Random pinning in a harmonic diamond lattice: the zero-point energy

Atoms of mass 1 on the infinite diamond lattice have one displacement x each. A site has 4 neighbours. A bond costs ½K(x_i − x_j)², with K = 1, and each site has a tether x². Independently, with probability 3/4, each tether has its stiffness multiplied by 9.
Bound the quantum ground-state energy per atom, e, with ħ = 1.

Bounds and ranges, including those in percent, are rounded outwards (lower ends down, upper ends up). Gaps and other percentages come from the printed bounds.

Let ξ = 1 or 9 be the factor on a tether's stiffness, so that ξ_k = ⟨ξᵏ⟩ = 7, 61, 547, 4921. With D the force-constant matrix in mass-weighted coordinates, e = ½ tr √D per atom. This is 1.206529 to 1.206530 if every ξ = 1, and 2.342774 to 2.342775 if every ξ = 9. It is jointly concave in the ξ's and, as a trace norm, jointly convex in their square roots. By Jensen's inequality, the uniform crystal with ξ = 7 gives e ≤ 2.1181, and that with ξ = 25/4 = ⟨√ξ⟩² gives e ≥ 2.0272. Raising one ξ lowers D^(−1/2), and with it the slope of e in any other, so e is also concave in the probability. Two pure domains thus give e ≥ 1/4 × 1.206529 + 3/4 × 2.342774 ≥ 2.0587.

At most μ₀ = 1 mode per atom can have ω > 0. The moments μ_k = tr Dᵏ per atom are sums over closed walks on the atoms. Staying has the weight (4 + 2ξ)/m, and stepping along a bond −K/m. Using one tether j times brings a factor ξ_j:
μ₁ = 4 + 2ξ₁ = 18
μ₂ = 20 + 16ξ₁ + 4ξ₂ = 376
μ₃ = 112 + 120ξ₁ + 48ξ₂ + 8ξ₃ = 8256
μ₄ = 668 + 896ξ₁ + 448ξ₂ + 32ξ₁² + 128ξ₃ + 16ξ₄ = 184588

Now 2e sums ω over the modes, and μ_k sums ω²ᵏ. By Hölder's inequality, e ≤ ½√(μ₀μ₁) ≤ 2.1214 and e ≥ ½√(μ₁³/μ₂) ≥ 1.9691. Polynomials that are nonnegative for ω ≥ 0 and have no odd power beyond ω, summed over the modes, do better:
(ω − 3)²(ω − 5)²(ω² + 16ω + 79) = ω⁶ − 83ω⁴ + 3811ω² − 15360ω + 17775 ≥ 0, so 30720e ≤ 17775μ₀ + 3811μ₁ − 83μ₂ + μ₃, or e ≤ 2.0645.
ω(ω − 3)²(ω − 5)²(79ω³ + 1264ω² + 7201ω + 15360) = 79ω⁸ − 5597ω⁶ + 145549ω⁴ − 2066175ω² + 3456000ω ≥ 0, so 6912000e ≥ 2066175μ₁ − 145549μ₂ + 5597μ₃ − 79μ₄, or e ≥ 2.0386.

Such polynomials with n double roots need the moments up to μ_2n, and the best roots are Gauss nodes. The moments are exact, from an expansion in the fluctuations of ξ with the listed number of terms.
n | μ_2n/μ_(2n−1) | terms | e ≥ | e ≤ | gap/upper bound | seconds from n − 1 to n
2 | 22.4 | 26 | 2.0480 | 2.0618 | 0.67% | 0.001
3 | 22.7 | 94 | 2.05943 | 2.06044 | 0.049% | 0.002
4 | 22.9 | 320 | 2.060061 | 2.060310 | 0.012% | 0.003
5 | 23.2 | 1068 | 2.060275 | 2.060296 | 0.0010% | 0.005
6 | 23.3 | 3508 | 2.060288 | 2.060295 | 0.00034% | 0.01
In all, 2.060288 ≤ e ≤ 2.060295.

The random mixture lies 0.076% to 0.077% above two pure domains. At other probabilities, with n = 11:
probability | μ₁ | μ₂ | e ≥ | e ≤ | excess over domains
0.1 | 7.6 | 84.8 | 1.320949 | 1.320950 | 0.060% to 0.061%
0.25 | 10 | 152 | 1.492229 | 1.492230 | 0.109% to 0.111%
0.5 | 14 | 264 | 1.776796 | 1.776797 | 0.120% to 0.121%
0.9 | 20.4 | 443.2 | 2.229901 | 2.229902 | 0.033% to 0.034%